A strict-correlation bound on the ground state of six electrons hopping on 11 sites of a Lieb lattice

A finite lattice model has six spin-polarized electrons, at most one per site. The sites are A (0,0), B (1,0), C (2,0), D (0,1), E (2,1), F (0,2), G (1,2), H (2,2), J (3,2), K (0,3), L (2,3):

  A B C
  D   E
  F G H J
  K   L

The Coulomb pair energy 120/r is rounded to w = 120, 85, 60, 54, 42, 40, 38, 33 at squared distances r² = 1, 2, 4, 5, 8, 9, 10, 13. An attraction −w to J (−170 on the site itself) gives the rounded site energies v = A −33, B −42, C −54, D −38, E −85, F −40, G −60, H −120, J −170, K −38, L −85. With n_i counting the particles on site i, the Hamiltonian is Ĥ = T + Σ v_i n_i + W, where W is the total repulsion and T hops with amplitude −t = −50 along the bonds AB, AD, BC, CE, DF, EH, FG, FK, GH, HJ, HL. E₀ is its lowest eigenvalue.

Bounds are rounded outwards (lower ones down, upper ones up). Gaps come from the printed numbers.

The pair energies are
    B   C   D   E   F   G   H   J   K   L
A 120  60 120  54  60  54  42  33  40  33
B     120  85  85  54  60  54  42  38  38
C          54 120  42  54  60  54  33  40
D              60 120  85  54  38  60  42
E                  54  85 120  85  42  60
F                     120  60  40 120  54
G                         120  60  85  85
H                             120  54 120
J                                  38  85
K                                      60

Upper bounds. Without hopping, a best configuration (list of occupied sites) is ACDJKL, with repulsion 790 and site energy −418, so E₀ ≤ 372. A trial vector from diagonalizing 462 states gives E₀ ≤ 139.62, with ⟨n⟩ = A 0.64, B 0.34, C 0.63, D 0.35, E 0.35, F 0.39, G 0.27, H 0.37, J 0.97, K 0.84, L 0.84 (rounding makes them total 5.99). Gaps are relative to the 232.38 that hopping gains.

Lower bounds. For any potential u, Ĥ = (T + Σ (v_i + u_i) n_i) + (W − Σ u_i n_i). The first part describes free fermions, and is at least the sum of its lowest filled levels, which are rounded down here. The second is classical, and is at least its minimum over the 462 configurations.
1. Take u = 0. The filled levels sum to −222.95 − 152.70 − 131.75 − 127.10 − 91.39 − 60.24 = −786.13. The classical minimum is 790, at ACDJKL. So E₀ ≥ 3.87 (gap 58%).
2. Take u = −v, which leaves bare hopping. The filled levels sum to −112.77 − 86.61 − 77.92 − 34.86 + 0.00 + 0.00 = −312.16. The classical minimum is 790 − 418 = 372, at ACDJKL (tied with ACEJKL, ACFJKL and ACHJKL). So E₀ ≥ 59.84 (gap 34%).
3. Take the mean field of the trial occupations, Σ_{j≠i} w_ij ⟨n_j⟩, rounded and shifted: u = (14, 102, 35, 101, 145, 112, 169, 190, 20, 0, 44). The filled levels sum to −163.11 − 78.59 − 62.76 − 60.74 − 42.34 + 19.95 = −387.59. The classical minimum is 1060 − 694 = 366, at BDEFHL. So E₀ ≥ −21.59 (gap 69%).
4. Maximize over u, which is Kohn–Sham theory with the strictly correlated functional, and round: u = (3, 42, 23, 43.5, 89, 60, 104.5, 133.5, 25, 0, 47). The filled levels sum to −164.51 − 107.72 − 84.93 − 76.80 − 55.09 − 17.22 = −506.27. The classical minimum is 874 − 262.5 = 611.5, at ACFGJL (tied with ACFHJK, ACFHJL, ACFHKL, ACGJKL and BDEJKL). So E₀ ≥ 105.23 (gap 15%).

Before u is rounded, mixtures of the free ground states and of the classical minima share one density, A 0.60, B 0.40, C 0.60, D 0.40, E 0.40, F 0.39, G 0.21, H 0.39, J 0.97, K 0.82, L 0.82 (uncertified). The determinant of the filled levels is itself a trial state, with energy at most 144.3. The gap of 34.39 has two sources: the trial vector lies 3.85 above step 4's sum of levels and 30.54 above its classical minimum. Eight of the vector's likeliest configurations are
configuration | repulsion W | Σu | W − Σu above its minimum | probability
ACGJKL | 814 | 202.5 | 0 | 0.082
ACFJKL | 792 | 158 | 22.5 | 0.067
ACHJKL | 872 | 231.5 | 29 | 0.050
BDEJKL | 858 | 246.5 | 0 | 0.042
ACDJKL | 790 | 141.5 | 37 | 0.032
AEFJKL | 858 | 224 | 22.5 | 0.031
ACFHJK | 856 | 244.5 | 0 | 0.028
ACEJKL | 837 | 187 | 38.5 | 0.026

Changing the hopping, with u optimized anew and each gap relative to that hopping's gain:
t | E₀ ≥, with u = 0 | E₀ ≥, best u | E₀ ≤ | gap
2 | 215.4 | 367.79 | 368.59 | 23%
8 | 207.2 | 343.42 | 351.99 | 43%
20 | 164.9 | 279.49 | 301.91 | 32%
50 | 3.8 | 105.23 | 139.62 | 15%
80 | −175.9 | −73.55 | −37.30 | 8.9%
200 | −916.6 | −810.79 | −772.19 | 3.4%